Lehmann's bounds on four ¹Σ⁺ levels of BeH₄⁶⁺ (line, R = 1.5 bohr)

Two electrons move in the continuum around fixed nuclei: H(1), Be, H(2), H(3) and H(4) lie on a line in that order, with spacing R, where R = 1.5. In atomic units Ĥ = h₁ + h₂ + 1/r₁₂, with h = −∇²/2 − 1/r_H(1) − 4/r_Be − 1/r_H(2) − 1/r_H(3) − 1/r_H(4). Energies omit the nuclear repulsion, 2·1/1.5 + 2·4/1.5 + 2·1/3 + 4/3 + 1/4.5 + 4/4.5 + 1/6 ≈ 9.944. The point group is C∞v, of whose rotations about the z axis only multiples of 45° are used to sort the states. In the sector ¹Σ⁺ (totally symmetric), the levels are E₀ ≤ E₁ ≤ …, with each multiplet counted once. Enclose the lowest few together.

Energy bounds are rounded outwards (lower ones and ρ down, upper ones up), and certified gaps are rounded up. Heights above E₀ and their percentages come from the printed bounds.

The states of h below −1.57 are counted by the eigenvalues above 1 of its Birman–Schwinger kernel. Expanding that in 1925 Sturmians, with a bound on the rest, shows that eigenvalue number 24 is at most 0.991, so there are only 23: 9×σ + 5×π + 2×δ. Gaussian orbitals |i⟩ approximate those, and 7×σ + 3×π + δ more allow for correlation. Bounds on their residuals prove h ≥ Σ eᵢ|i⟩⟨i| − 1.57(1 − P), where P projects on all 38. These are the main ones used below, with their radius about the centre of charge, their mean inverse distance from each kind of centre (which shows where they sit) and their e:

orbital | √⟨r²⟩ | ⟨1/r_H(1)⟩ | ⟨1/r_Be⟩ | ⟨1/r_H(2)⟩ | ⟨1/r_H(3)⟩ | ⟨1/r_H(4)⟩ | e
1σ | 1.03 | 0.67 | 4.00 | 0.67 | 0.33 | 0.22 | −9.896
2σ | 1.15 | 0.49 | 0.93 | 1.29 | 0.52 | 0.29 | −4.334
3σ | 2.07 | 1.13 | 1.03 | 0.49 | 0.30 | 0.20 | −3.894
4σ | 2.1 | 0.29 | 0.56 | 0.71 | 1.11 | 0.55 | −3.211
5σ | 2.4 | 0.60 | 0.59 | 0.70 | 0.50 | 0.43 | −2.677
6σ | 2.9 | 0.50 | 0.55 | 0.52 | 0.51 | 0.66 | −2.368
7σ | 3.1 | 0.53 | 0.59 | 0.41 | 0.29 | 0.25 | −2.098

Without repulsion a configuration has its bare energy, the sum of its e. A state with an electron outside P is only known to lie above −9.896 − 1.57 = −11.466, a ceiling on every bound from these orbitals. Bazley's projection restores part of the repulsion: by Cauchy–Schwarz, 1/r₁₂ is at least the operator that is (Q r₁₂ Q)⁻¹ on a set Q of configurations and 0 elsewhere, so that replacement lowers every level.

Alone in Q, a configuration is lifted by 1/⟨r₁₂⟩, which is less than its true ⟨1/r₁₂⟩, while the others stay at their bare energies. The lowest few are:

sector | configuration | bare | ⟨r₁₂⟩ | bare + 1/⟨r₁₂⟩ | ⟨1/r₁₂⟩
¹Σ⁺ | (1σ)² | −9.896 − 9.896 = −19.792 | 0.5469 | −17.96 | 2.50
¹Σ⁺ | 1σ 2σ | −9.896 − 4.334 = −14.230 | 1.394 | −13.51 | 0.943
¹Σ⁺ | 1σ 3σ | −9.896 − 3.894 = −13.790 | 1.410 | −13.08 | 0.982
¹Σ⁺ | 1σ 4σ | −9.896 − 3.211 = −13.107 | 2.631 | −12.73 | 0.547
¹Σ⁺ | 1σ 5σ | −9.896 − 2.677 = −12.573 | 2.289 | −12.14 | 0.580
¹Σ⁺ | 1σ 6σ | −9.896 − 2.368 = −12.264 | 2.911 | −11.92 | 0.563
¹Σ⁺ | 1σ 7σ | −9.896 − 2.098 = −11.994 | 2.646 | −11.62 | 0.558

That projection supplies a ρ ≤ Eₙ. Take the lowest n Ritz functions ψ of K correlated Gaussians, with upper bounds λ and residuals r = (Ĥ − λ)ψ. If their matrix of (Ĥ − x)(Ĥ − ρ) has k negative eigenvalues, then at least k levels lie between x and ρ, so Eₙ₋ₖ > x. That is Lehmann's bound. Even with half its kinetic energy, h is certified to stay above −21. So with T the electrons' kinetic energy and any s > 0, Ĥ + c ≥ (T + s)/2 for c = 42 + s/2. Dividing the product by Ĥ + c gives a weighted bound, in which (ρ + c)μ takes the place of ‖r‖² when x is near λ, for a certified μ ≥ 2⟨r|(T + s)⁻¹|r⟩. For comparison, "one by one" estimates the gap from applying that to single functions from the top down, each taking as its ρ the better of the result for the level above and Bazley's bound on it.

¹Σ⁺ has 16·17/2 (σ⊗σ) + 8·9/2 (π⊗π) + 3·4/2 (δ⊗δ) = 178 configurations. With Q made from the lowest orbitals:

orbitals | size of Q | E₀ ≥ | E₁ ≥ | E₂ ≥ | E₃ ≥ | E₄ ≥
1 | 1 | −17.964 | −14.230 | −13.790 | −13.107 | −12.573
2 | 3 | −17.954 | −13.790 | −13.505 | −13.107 | −12.573
3 | 6 | −17.917 | −13.507 | −13.107 | −13.038 | −12.573
5 | 7 | −17.912 | −13.506 | −13.107 | −13.036 | −12.573
7 | 16 | −17.896 | −13.486 | −13.035 | −12.673 | −12.264
12 | 25 | −17.893 | −13.469 | −13.029 | −12.658 | −12.081
23 | 63 | −17.871 | −13.463 | −12.997 | −12.649 | −12.059
31 | 100 | −17.849 | −13.445 | −12.991 | −12.638 | −12.055
38 | 178 | −17.639 | −13.421 | −12.926 | −12.614 | −12.029

Take n = 4, ρ = −12.029, s = 10 and c = 47. In brackets is each Ritz value's gap to its weighted lower bound, with both rounded outwards:

K | λ₀ | λ₁ | λ₂ | λ₃ | seconds
8 | −17.130 (21.736) | −13.070 (18.619) | −12.515 (12.675) | −12.209 (8.693) | 0.3
16 | −17.399 (4.709) | −13.292 (6.609) | −12.733 (5.236) | −12.449 (4.774) | 0.7
32 | −17.424 (0.201) | −13.373 (2.738) | −12.852 (2.622) | −12.553 (2.046) | 1.8
64 | −17.434 (0.041) | −13.394 (0.224) | −12.882 (0.473) | −12.585 (0.664) | 4.5
128 | −17.4368 (0.0040) | −13.398 (0.025) | −12.887 (0.046) | −12.590 (0.085) | 15
256 | −17.43707 (0.00031) | −13.3986 (0.0033) | −12.8875 (0.0049) | −12.591 (0.012) | 58

At K = 256, the certified gaps compare with the estimates from the matrix's diagonal alone:

level | ‖r‖²/(ρ − λ) | unweighted gap | μ(ρ + c)/(ρ − λ) | weighted gap | one by one
E₀ | 2.54/5.40807 ≈ 0.47 | 0.78 | 4.55×10⁻⁵·34.971/5.40807 ≈ 0.00029 | 0.00031 | 0.00038
E₁ | 2.91/1.3696 ≈ 2.1 | 4.5 | 0.000124·34.971/1.3696 ≈ 0.0032 | 0.0033 | 0.0085
E₂ | 2.91/0.8585 ≈ 3.4 | 3.4 | 0.000117·34.971/0.8585 ≈ 0.0048 | 0.0049 | 0.014
E₃ | 3.14/0.562 ≈ 5.6 | 3.0 | 0.000179·34.971/0.562 ≈ 0.011 | 0.012 | 0.011

Unweighted, λ − ‖r‖²/(ρ − λ) is lower for the top function (about −18.19) than for the first (−17.91), and counting down from ρ gives the lowest bound to E₀.

level | leading configurations (uncertified) | best enclosure | height above E₀
E₀ | (1σ)² 98% | [−17.43738, −17.43707] | —
E₁ | 1σ 2σ 90%, 1σ 4σ 6% | [−13.4019, −13.3986] | [4.03517, 4.03878] (±0.045%)
E₂ | 1σ 3σ 89% | [−12.8924, −12.8875] | [4.54467, 4.54988] (±0.057%)
E₃ | 1σ 4σ 79%, 1σ 5σ 6% | [−12.603, −12.591] | [4.83407, 4.84638] (±0.13%)